Bosons with frustrated hopping on the stacked kagome lattice at fixed chemical potential: moment bootstrap

Each site of the infinite stacked kagome lattice (kagome layers directly above one another) holds any number of bosons, n = b†b. A site has 4 in-plane bonds and 2 interlayer bonds.
H = Σ_in-plane (b_i†b_j + h.c.) + ½ Σ_interlayer (b_i†b_j + h.c.) + (3/2) Σ n_i(n_i − 1) − ½ Σ n_i.
Bound e, the lowest energy per site over all particle numbers.

Bounds and proved ranges are rounded outwards (lower ends down, upper ends up). Gaps come from the rounded bounds.

For a first lower bound, dropping (b_i + b_j)†(b_i + b_j) ≥ 0 from every bond leaves (3/2)n(n − 1) − (11/2)n on each site. For n = 0, 1, 2, … this convex function starts 0, −11/2, −8, −15/2, −4, so e ≥ −8.

Trial states give the upper bounds −2.620 from a mean-field product with ⟨n⟩ = 1.42 and |⟨b⟩| = 1.14; −2.636 from a product of clusters of 3 sites.

The bootstrap works with the moments of a large periodic lattice's ground state, which stays a ground state when averaged over the space group, complex conjugation and the global phase. Let 1 be a neighbour of site 0 across an in-plane bond and 2 be a neighbour across an interlayer bond, and average over the choices. Then
e = −½⟨n⟩ + (3/2)⟨b†²b²⟩ + 4⟨b₀†b₁⟩ + ⟨b₀†b₂⟩.
Minimizing this under constraints that the ground state obeys gives a lower bound. For any operators O, the matrix ⟨O†O′⟩ is positive (positivity), and ⟨[H, O]⟩ = 0 (stationarity). As no O can lower the energy, the matrix G(O, O′) = ½⟨O†[H, O′] + O′†[H, O]⟩ is positive too (stability). For example,
G(b, b) = ½⟨n⟩ − 3⟨b†²b²⟩ − 4⟨b₀†b₁⟩ − ⟨b₀†b₂⟩
G(b†, b†) = −1/2 + (11/2)⟨n⟩ + 3⟨b†²b²⟩ + 4⟨b₀†b₁⟩ + ⟨b₀†b₂⟩
G(n, n) = −4⟨b₀†b₁⟩ − ⟨b₀†b₂⟩
G(b², b²) = −2⟨b†²b²⟩ − 6⟨b†³b³⟩ − 8⟨b₀†²b₀b₁⟩ − 2⟨b₀†²b₀b₂⟩
G(b†b², b†b²) = −(5/2)⟨b†²b²⟩ − (17/2)⟨b†³b³⟩ − 3⟨b†⁴b⁴⟩ − 8⟨b₀†²b₀b₁⟩ − 2⟨b₀†²b₀b₂⟩ − 4⟨b₀†³b₀²b₁⟩ − ⟨b₀†³b₀²b₂⟩
G(b†², b†²) = 4 + 44⟨n⟩ + 38⟨b†²b²⟩ + 6⟨b†³b³⟩ + 16⟨b₀†b₁⟩ + 4⟨b₀†b₂⟩ + 8⟨b₀†²b₀b₁⟩ + 2⟨b₀†²b₀b₂⟩
G(b, b†b²) = −(5/2)⟨b†²b²⟩ − 3⟨b†³b³⟩ − 4⟨b₀†²b₀b₁⟩ − ⟨b₀†²b₀b₂⟩

The first rung is positivity for the operators 1, b₀², b₀³, and b, b† and n on site 0 and its 6 neighbours. Later rungs add stationarity and stability, which grow with the moments in use, and these groups of operators with their adjoints (not counting any that the first rung has):
hops (12 operators): b_i†b_j, n_j on bonds at site 0
far (36 operators): b within two steps
cubics (62 operators): b_i, n_i b_i, n_i b_j, b_i†b_j² on the hops' bonds
pairs (25 operators): b_i², b_i b_j there
quartics (37 operators): b_i†²b_i², b_i†²b_i b_j, n_i n_j there
integers: ⟨O†(n₀ − m)(n₀ − m − 1)O′⟩ is positive, for m = 0…3 and O of degree 2 or less
Each dual certificate is checked in interval arithmetic. Its residual is controlled by a priori bounds ⟨b†ᵏbᵏ⟩ ≤ 2.9, 5.2, 11, 26, … for k = 1, 2, …, which follow from G(bᵏ, bᵏ) ≥ 0.

Each row keeps the earlier constraints. Where there was a choice, the first column shows the gap that each candidate would leave, and the best was taken. Gaps to −2.636 are relative to the size of the best trial state's hopping energy, which is 3.89.
gap if added | added | moments | largest matrix | e ≥ | gap | seconds (other candidates excluded)
– | first rung | 15 | 8 | −4.167 | 39% | 0.03
– | stationarity and stability | 28 | 8 | −4.167 | 39% | 0.03
hops 12%, far 39%, cubics 19%, pairs 39%, quartics 34%, integers 35% | hops | 153 | 20 | −3.120 | 12% | 0.1
far 12%*, cubics 9.9%, pairs 12%, quartics 9.4%, integers 12% | quartics | 372 | 57 | −3.003 | 9.4% | 0.4
far 9.4%, cubics 8.0%, pairs 9.4%, integers 9.2% | cubics | 1021 | 57 | −2.946 | 8.0% | 4
far 6.6%, pairs 7.9%, integers 8.0% | far | 1500 | 57 | −2.892 | 6.6% | 9
pairs 6.6%, integers 6.6% | pairs | 1500 | 57 | −2.891 | 6.6% | 10
– | integers | 1500 | 57 | −2.891 | 6.6% | 9
The last rung has 132 stationarity equations. Its gap is 13% without stability, 9.9%* without quartics, 9.5% without hops, 9.1% without cubics, 7.9% without far, 6.8% without stationarity and still 6.6% without pairs or without integers. An asterisk means that the solver stalled short of the optimum, and the entry is the best that was certified with those constraints or some of them.

Some optimal moments of the first and last rungs follow. They are uncertified, and quantities at an optimum use their unrounded values. Extremizing a moment on the last rung, with the energy held below the best trial state's, proves a range for it. A dash marks a first-rung moment that isn't in e, or a range that wasn't calculated.
moment | first rung | last rung | proved range
⟨n⟩ | 1.67 | 1.46 | 1.23 to 1.60
⟨b†²b²⟩ | 1.11 | 1.27 | 0.81 to 1.57
⟨b₀†b₁⟩ | −0.83 | −0.69 | −0.76 to −0.55
⟨b₀†b₂⟩ | −1.667 | −1.307 | –
⟨n₀n₁⟩ | – | 2.066 | –
⟨b†³b³⟩ | – | 0.616 | –
At the last optimum, G(b, b†b²)² ≤ G(b, b) G(b†b², b†b²) reads 0.587² ≤ 0.986 × 2.75. The density is strictly between 1 and 2, which excludes a Mott insulator of integer filling. In all, −2.891 ≤ e ≤ −2.636. Fitted to the last rung's moments, the operator A ≈ b₀ + 0.3n₀b₀ + 0.48 Σ_in-plane b_j + 0.17 Σ_interlayer b_j − 0.052n₀ Σ_in-plane b_j − 0.015n₀ Σ_interlayer b_j + 0.073 Σ_in-plane n_j b_j + 0.022 Σ_interlayer n_j b_j has ⟨A†A⟩ = 0.00075 before rounding, against 1.5 for its first term alone, so its square is a nearly tight constraint.

With stationarity, stability, hops, quartics and cubics added, at other chemical potentials:
coefficient of Σ n | e ≥ | trial state's e | ⟨n⟩
1 | −1.14 | −0.91 | 0.61 to 1.10
1/4 | −1.95 | −1.67 | 0.88 to 1.37
−5/4 | −4.15 | −3.80 | 1.42 to 1.89
−2 | −5.54 | −5.16 | 1.69 to 2.15